Is there a complete gap above band 4 of a simple cubic lattice with space group P4₃32?

An atom in the infinite continuum has H = −∇² + V with

V = 0.4 [sin(x + y) + sin(x − y) + cyclic] + 1.5 (cos x cos y cos z + sin x sin y sin z).

Lengths are in units of a/2π and energies of (2πħ/a)²/2m, for a cube of side a. Reciprocal vectors G = (h, j, l) have integer entries, and |G|² = h² + j² + l². Bound Δ = min E₅(k) − max E₄(k), over the whole Brillouin zone of the primitive cell. “+ cyclic” adds the two images, under x → y → z → x, of all the terms before it in its sum.

Bounds are rounded outwards (lower ones down, upper ones up), and squared distances are rounded up. Percentages and bounds on Δ come from the printed numbers, unless marked “before rounding” or “by slope”.

Term by term V ≥ −(0.4×6 + 1.5×2) = −5.4, and subdividing the cell proves V ≥ v = −1.96. Treated as separate oscillators (uncertified), the wells give no gap above band 4, to the digits shown.

well at (in units of π) | per primitive cell | V | curvatures κ | quanta √(2κ) | lowest level
(0.39, 0.61, 1.39) | 8 | −1.96 | 1.16, 1.16, 2.79 | 1.52, 1.52, 2.36 | 0.74

Symmetry and time reversal leave 1/48 of the zone, a tetrahedron with corners Γ = (0, 0, 0), X = (1/2, 0, 0), M = (1/2, 1/2, 0) and R = (1/2, 1/2, 1/2), where |k|² ≤ 3/4. Plane waves up to a cutoff give upper bounds. On the rest H(k) ≥ d(G) = (|G| − |k|max)² − 1.96. If every d exceeds 1, subtracting Σ V|G⟩⟨G|V/(d − 1) over them (Schur) gives a lower matrix, whose levels below 1 are lower bounds at every k. Where a coarse search puts the edges, the two matrices give:

G² up to | waves | least d | E₄ at (1/4, 0, 0) | E₅ at (1/4, 0, 0)
3 | 27 | (√4 − 0.866)² − 1.96 ≈ −0.7 | ≤ 0.57094, no lower bound | ≤ 0.74216, no lower bound
6 | 81 | (√8 − 0.866)² − 1.96 ≈ 1.9 | [0.43006, 0.48194] | [0.52401, 0.62078]
10 | 147 | (√11 − 0.866)² − 1.96 ≈ 4.0 | [0.47276, 0.47605] | [0.59902, 0.60330]
16 | 257 | (√17 − 0.866)² − 1.96 ≈ 8.6 | [0.47478, 0.47494] | [0.60179, 0.60191]

With 257 waves, the symmetry points and corners show that Δ ≤ 0.64472 − 0.44077 = 0.20395:

k | levels for V = 0 | lower bands, roughly | E₄ | E₅
Γ | 0, 1 (×6) | −0.3887, 0.2770, 0.2770 | [0.27688, 0.27703] | [0.81007, 0.81014]
X | 1/4 (×2), 5/4 (×8) | −0.1884, −0.1883, 0.4410 | [0.44077, 0.44102] | [0.64449, 0.64472]
M | 1/2 (×4), 3/2 (×8) | −0.0868, −0.0867, 0.1609 | [0.16081, 0.16107] | [0.87631, 0.87669]
R | 3/4 (×8) | 0.0547, 0.0548, 0.0548 | [0.05446, 0.05503] | [0.79770, 0.79811]

In between, use that H(k) − |k|² is affine in k. Cut the domain into eight cells and freeze the four lowest states of each centre. Their top Ritz value is at least E₄ and convex in k, so the corners prove E₄ ≤ 0.64381, as the worst cell keeps the better bound that the same test gave on a larger cell, from which it was cut:

corners (worst 6 cells) | top Ritz value there | bound kept from a larger cell
(1/4, 0, 0), (3/8, 1/8, 0), (1/4, 1/4, 0), (3/8, 1/8, 1/8) | 0.65290, 0.47927, 0.49838, 0.45539 | 0.64381 on (1/4, 0, 0), X, (1/4, 1/4, 0), (3/8, 1/8, 1/8)
Γ, (1/4, 0, 0), (1/4, 1/4, 0), (1/8, 1/8, 1/8) | 0.32857, 0.49779, 0.63717, 0.48934 | –
(1/4, 0, 0), X, (3/8, 1/8, 0), (3/8, 1/8, 1/8) | 0.63692, 0.48534, 0.48536, 0.46207 | –
(1/4, 0, 0), (3/8, 1/8, 1/8), (1/4, 1/4, 0), (1/4, 1/8, 1/8) | 0.62545, 0.46387, 0.53239, 0.49795 | –
(1/4, 1/4, 1/4), X, M, R | 0.43079, 0.61323, 0.29213, 0.24313 | –
(1/8, 1/8, 1/8), (1/4, 0, 0), (1/4, 1/4, 0), (1/4, 1/4, 1/4) | 0.51594, 0.60644, 0.56584, 0.46798 | –

For E₅, cut the domain afresh, and in each cell add to the lower matrix a large multiple of the projector on the centre's four lowest states. That has rank four, so the least eigenvalue μ is still at most E₅. For any point c, μ − |k − c|² is concave in k, so its least value at the corners bounds the whole cell. With rounded entries this gives E₅ ≥ 0.45500, as the worst cell keeps the better bound that the same test gave on a larger cell, from which it was cut:

corners (worst 6 cells) | μ there | c | squared distance to c | least difference | bound kept from a larger cell
(1/4, 0, 0), (3/8, 1/8, 0), (1/4, 1/4, 0), (3/8, 1/8, 1/8) | 0.44816, 0.59977, 0.58335, 0.61665 | (1/4, 0, 0) | 0, 0.03125, 0.06250, 0.04688 | 0.44816 | 0.45500 on (1/4, 0, 0), X, (1/4, 1/4, 0), (3/8, 1/8, 1/8)
Γ, (1/4, 0, 0), (1/4, 1/4, 0), (1/8, 1/8, 1/8) | 0.78284, 0.59505, 0.45520, 0.59209 | (1/4, 1/4, 0) | 0.12500, 0.06250, 0, 0.04688 | 0.45520 | –
(1/4, 0, 0), X, (3/8, 1/8, 0), (3/8, 1/8, 1/8) | 0.46264, 0.62321, 0.59424, 0.61380 | (1/4, 0, 0) | 0, 0.06250, 0.03125, 0.04688 | 0.46264 | –
(1/4, 1/4, 1/4), X, M, R | 0.61177, 0.56178, 0.80040, 0.63273 | (0.5, 0.21, 0.21) | 0.06570, 0.08820, 0.12820, 0.16820 | 0.46453 | –
(1/4, 0, 0), (3/8, 1/8, 1/8), (1/4, 1/4, 0), (1/4, 1/8, 1/8) | 0.46789, 0.60486, 0.55494, 0.57325 | (1/4, 0, 0) | 0, 0.04688, 0.06250, 0.03125 | 0.46789 | –
(1/8, 1/8, 1/8), (1/4, 0, 0), (1/4, 1/4, 0), (1/4, 1/4, 1/4) | 0.56427, 0.49747, 0.52459, 0.56690 | (0.25, 0.07, 0.04) | 0.02588, 0.00650, 0.03400, 0.07650 | 0.49040 | –

Conversely, E₄ ≥ 0.53950 at about (0.342, 0.008, 0) and E₅ ≤ 0.53485 at about (0.199, 0.198, 0), both found by the bisection below, so Δ ≤ −0.00465. The slack is the distance to that, as a share of its size. Now bisect the worst cell repeatedly, each half keeping its parent's bound if that is better. Here the corner values and distances aren't rounded. For comparison, the last column uses only that √(E + 1.96) has slope at most 1 in k, with at least as many cells.

cells | max E₄ ≤ | min E₅ ≥ | Δ ≥ | slack | time | Δ ≥, by slope
1 + 1 | 1.02472 | 0.21265 | −0.81207 | 1.7×10⁴% | 0.2 s | −2.60519
8 + 8 | 0.64381 | 0.45500 | −0.18881 | 3960% | 1.8 s | −1.36770
40 + 40 | 0.55667 | 0.52124 | −0.03543 | 662% | 8.2 s | −0.66904
200 + 200 | 0.54251 | 0.53184 | −0.01067 | 129% | 36 s | −0.32036
800 + 800 | 0.54003 | 0.53434 | −0.00569 | 22% | 160 s | −0.15292

So −0.00569 ≤ Δ ≤ −0.00465, and the bands overlap. Before rounding, the cutoff's uncertainty in the two levels behind the upper bound makes up 31% of this interval. Discarding the cells whose bounds rule them out puts the maximum within 0.23 of (0.342, 0.008, 0) and the minimum within 0.26 of (0.199, 0.198, 0), up to symmetry. The symmetry points and corners alone overestimate Δ by at least 0.64449 − 0.44102 + 0.00465 = 0.20812.

The same proof at other depths gives:

V scaled by | max E₄ | min E₅ | Δ
0.25 | [1.10056, 1.10060] | [0.81121, 0.81124] | [−0.28939, −0.28932]
0.5 | [0.94585, 0.94630] | [0.84018, 0.84057] | [−0.10612, −0.10528]
0.75 | [0.75765, 0.75917] | [0.74586, 0.74675] | [−0.01331, −0.01090]
1 | [0.53950, 0.54003] | [0.53434, 0.53485] | [−0.00569, −0.00465]